Temple and Lehmann bounds for a sum of inverse powers in the s wave

In the continuum in three dimensions, H = −∇² + V(r) (ħ = 1, mass ½), with V(r) = −4/√r + 6/r. Bound the lowest level E with ℓ = 0, using N-term polynomials in r times r e^(−0.09r) or in r² times r e^(−0.0035r²) as reduced radial functions. Errors are relative to the binding energy.

Bounds are rounded outwards (lower ones down, upper ones up), and Temple's parameter ρ is rounded down. Errors and the gap come from the printed numbers.

Temple's bound, E ≥ ⟨H⟩ − σ²/(ρ − ⟨H⟩) with σ² = ⟨H²⟩ − ⟨H⟩², follows from (H − E)(H − ρ) ≥ 0. It needs a ρ above ⟨H⟩ and no higher than the rest of this sector's spectrum. Interval arithmetic shows V ≥ −0.44319 − 0.25892364 sech²(0.038r). That Pöschl–Teller potential, a constant plus α²s(s − 1)/sinh²(αr) − α²b(b + 1) sech²(αr) with α = 0.038, s = 1 and b = 12.9, adds −α²(b − s − 2n)² to that constant for n nodes. It therefore has its second level at −0.44319 − (0.038·9.9)² ≈ −0.58472, so take ρ = −0.585. For reference, node counting gives −0.6235404 < E < −0.6235403. The tables give the N-term Ritz upper bound, that state's variance and Temple bound, and Lehmann's lower bound. Brackets give errors from the middle of the node count's interval.

For u = r e^(−0.09r), Hu/u = 6.18/r − 4/√r − 0.0081. ⟨1/r⟩ = 0.09 and ⟨1/√r⟩ = 9√2 √π/80 ≈ 0.2819957, so ⟨H⟩ ≈ −0.579883. The square is 38.1924/r² − 49.44/r^(3/2) + 15.899884/r + 0.0648/√r + 0.00006561, so ⟨H²⟩ ≈ 0.618717 − 1.673024 + 1.430990 + 0.018273 + 0.000066 ≈ 0.39502 and σ² ≈ 0.05876. As ⟨H⟩ isn't below ρ, there is no lower bound yet.
With u normalized and ru added, the matrices of 1, H and H² are S ≈ [[1, 16.6667], [16.6667, 370.37]], H ≈ [[−0.579883, −9.62143], [−9.62143, −203.625]] and G ≈ [[0.395021, 5.61779], [5.61779, 113.401]]. From the unrounded entries, Ritz's equation is λ² + 1.05497λ + 0.275473 ≈ 0.
N | Ritz | its σ² | its Temple bound | Lehmann
1 | −0.579 (7.1%) | 0.0588 | none | none
2 | −0.580 (7.0%) | 0.0671 | none | none
3 | −0.59553 (4.5%) | 0.01362 | −1.89 (203%) | −0.968 (55%)
4 | −0.6103 (2.1%) | 0.00216 | −0.696 (12%) | −0.680 (9.1%)
6 | −0.61987 (0.59%) | 0.01104 | −0.937 (50%) | −0.667 (7.0%)
8 | −0.6202 (0.54%) | 0.00955 | −0.892 (43%) | −0.639 (2.5%)
At N = 8 (0.1 s), the Ritz state's innermost 1% of probability carries 95% of σ², and its outermost 1% carries 1%.

For u = r e^(−0.0035r²), Hu/u = 6/r − 4/√r + 0.021 − 0.000049r². ⟨1/r⟩ = √70/(50√π) ≈ 0.09440697, ⟨1/√r⟩ ≈ 0.2958357 and ⟨r²⟩ = 1500/7 ≈ 214.2857, so ⟨H⟩ ≈ −0.606401. The square is 36/r² − 48/r^(3/2) + 16.252/r − 0.168/√r + 0.000441 − 0.000588r + 0.000392r^(3/2) − 0.000002058r² + 0.000000002401r⁴, so ⟨H²⟩ ≈ 0.50400 − 1.60621 + 1.53430 − 0.04970 + 0.00044 − 0.00793 + 0.02071 − 0.00044 + 0.00018 ≈ 0.39535 and σ² ≈ 0.02763. Temple subtracts 0.02763/0.02140 ≈ 1.291.
Adding r²u gives S ≈ [[1, 214.286], [214.286, 76530.6]], H ≈ [[−0.606401, −129.641], [−129.641, −44212.1]] and G ≈ [[0.395349, 78.6444], [78.6444, 25651.8]]. From the unrounded entries, Ritz's equation is λ² + 1.14529λ + 0.326781 ≈ 0. Lehmann's bound, the best Temple bound in the span, is the root below ρ of det(G − ρH − λ(H − ρS)), here λ² + 1.69110λ + 0.544034 ≈ 0.
N | Ritz | its σ² | its Temple bound | Lehmann
1 | −0.6064 (2.7%) | 0.0276 | −1.90 (205%) | −1.90 (205%)
2 | −0.6064 (2.7%) | 0.0293 | −1.98 (218%) | −1.259 (102%)
3 | −0.6099 (2.2%) | 0.0171 | −1.297 (108%) | −0.696 (12%)
4 | −0.61419 (1.5%) | 0.00988 | −0.953 (53%) | −0.651 (4.4%)
6 | −0.6195 (0.65%) | 0.00411 | −0.739 (19%) | −0.635 (1.8%)
8 | −0.6218 (0.28%) | 0.00201 | −0.677 (8.6%) | −0.6302 (1.1%)
At N = 8 (0.2 s), the Ritz state's innermost 1% of probability carries 86% of σ², and its outermost 1% carries 4%. The node count's ρ = −0.5601 would take Lehmann's bound to −0.623574 (0.0054%).

With ρ = −0.585, the tables give at best −0.6302 ≤ E ≤ −0.6218, a gap of 1.3%.